A particle in a polyomino of 13 squares

· · A B ·
· · C D E
· F G H I
J K L M ·

A to M are unit squares. Bound the lowest eigenvalue λ of the continuum −∇² in the lettered region, with ψ = 0 on its walls. Where is the coarse lower bound's slack?

Bounds are rounded outwards (lower ones down, upper ones up). Gaps come from the printed bounds.

Enlarging the region lowers λ, so the enclosing 5×4 box gives λ ≥ π²(1/25 + 1/16) ≥ 1.011. Rounding it into a disc of the same area 13 also lowers it (Faber–Krahn), so λ ≥ 2.4048²π/13 ≥ 1.397. Along a wall-to-wall chord of length ℓ, the kinetic energy is at least π²/ℓ² per unit probability. Summed over the axis-parallel chords through a point, 1/ℓ² is 1/16 + 1/16 = 1/8 in G, H, L and M; 1/16 + 1/9 = 25/144 in C and D; 1/16 + 1/4 = 5/16 in A, B, F, I and K; 1/9 + 1/4 = 13/36 in E; 1/16 + 1 = 17/16 in J. So λ ≥ π²/8 ≥ 1.233.

The inscribed 2×4 rectangle ABCDGHLM gives λ ≤ 5π²/16 ≤ 3.085. A better trial state mixes the normalized ground states of three rectangles, each extended by zero: u₁ on ABCDGHLM (2×4, level 3.085), u₂ on CDEGHI (3×2, level 3.565) and u₃ on FGHKLM (3×2, level 3.565). Where they overlap, (∫uᵢuⱼ, ∫∇uᵢ·∇uⱼ) is (0.687, 1.18) for u₁u₂; (0.486, 0.834) for u₁u₃; (0.193, −0.458) for u₂u₃. These are rounded to the safe side, and ψ = 9u₁ + 10u₂ + 10u₃ has ∫ψ² ≥ 530.74 and ∫|∇ψ|² ≤ 1233.805, so λ ≤ 2.325.

Hersch's method gives each shared edge its own number p, and adds p∫ψ² over that edge to the energy on one side and −p∫ψ² on the other, which changes nothing in total. Each square then separates into intervals with these Robin coefficients at their ends (∞ at walls), and λ is at least the lowest square's level. The table gives each interval's two coefficients and its ground state, with rounded constants and coordinates measured within the square, and adds up the exact levels, each rounded down.

square | x ends: ground state | y ends: ground state | level ≥
A | (∞, −0.43): sin(1.24x) | (−0.88, ∞): sin(0.593(1−y)) | 1.527 + 0.351 = 1.878
B | (0.43, ∞): sin(1.80(1−x)) | (−1.42, ∞): sinh(1.17(1−y)) | 3.256 − 1.371 = 1.885
C | (∞, −0.22): sin(1.42x) | (−0.55, 0.88): sinh(0.373(1−y) + 0.45) | 2.007 − 0.139 = 1.868
D | (0.22, 1.16): cos(1.05x − 0.21) | (−0.12, 1.42): sin(0.880(1−y) + 0.55) | 1.092 + 0.775 = 1.867
E | (−1.16, ∞): sinh(0.704(1−x)) | (−0.05, ∞): sin(1.54(1−y)) | −0.496 + 2.366 = 1.870
F | (∞, −1.36): sinh(1.08x) | (0.3, ∞): sin(1.74(1−y)) | −1.161 + 3.032 = 1.871
G | (1.36, −0.05): cos(0.921x − 0.98) | (0.57, 0.55): cos(1.01y − 0.51) | 0.848 + 1.022 = 1.870
H | (0.05, 1.22): cos(0.958x − 0.052) | (1.13, 0.12): cos(0.979y − 0.86) | 0.916 + 0.958 = 1.874
I | (−1.22, ∞): sinh(0.831(1−x)) | (∞, 0.05): sin(1.60y) | −0.690 + 2.566 = 1.876
J | (∞, −2.84): sinh(2.82x) | (∞, ∞): sin(πy) | −7.952 + 9.869 = 1.917
K | (2.84, −0.72): sin(0.210x + 0.074) | (∞, −0.3): sin(1.35y) | 0.044 + 1.829 = 1.873
L | (0.72, 0.09): cos(0.826x − 0.72) | (∞, −0.57): sin(1.09y) | 0.681 + 1.184 = 1.865
M | (−0.09, ∞): sin(1.51(1−x)) | (∞, −1.13): sinh(0.633y) | 2.284 − 0.401 = 1.883

Hence λ ≥ 1.865, set by L. Subdividing tightens this. Each row below uses the optimal p on its grid for the lower bound, and Rayleigh–Ritz with piecewise biquadratic functions for the upper one. Graded parts grow as 1:3:5:… from both ends.

parts per side | numbers p | functions | lower | upper | gap/upper | time
1 | 17 | 35 | 1.871 | 2.068 | 9.5% | 5 ms
2 equal | 86 | 173 | 1.946 | 2.047 | 4.9% | 10 ms
4 equal | 380 | 761 | 1.992 | 2.039 | 2.3% | 40 ms
8 equal | 1592 | 3185 | 2.015 | 2.036 | 1.0% | 0.1 s
8 graded | 1592 | 3185 | 2.022 | 2.034 | 0.59% | 0.1 s
16 graded | 6512 | 13025 | 2.0304 | 2.0336 | 0.16% | 0.6 s

The certificate's 1.865 closes 74% of the gap between Faber–Krahn's 1.397 and the upper bound 2.0336.

With undivided squares, the best p makes all 13 levels equal, and their Lagrange multipliers act as probabilities. On the best trial state the 13 inequalities have a total slack of 2.0336 − 1.871 ≈ 0.16. The shares, uncertified, are:

square | multiplier | trial probability | slack
H | 23.0% | 23.9% | 25.6%
G | 21.3% | 21.3% | 32.3%
D | 19.4% | 19.5% | 16.6%
C | 10.2% | 10.8% | 4.3%
L | 7.0% | 7.0% | 0.6%
M | 3.8% | 4.0% | 3.9%
I | 3.4% | 3.1% | 3.6%
E | 3.3% | 2.9% | 2.5%
F | 2.7% | 2.2% | 5.0%
B | 2.2% | 2.1% | 2.7%
A | 1.6% | 1.6% | 0.3%
K | 2.1% | 1.6% | 2.4%
J | <0.1% | <0.1% | 0.2%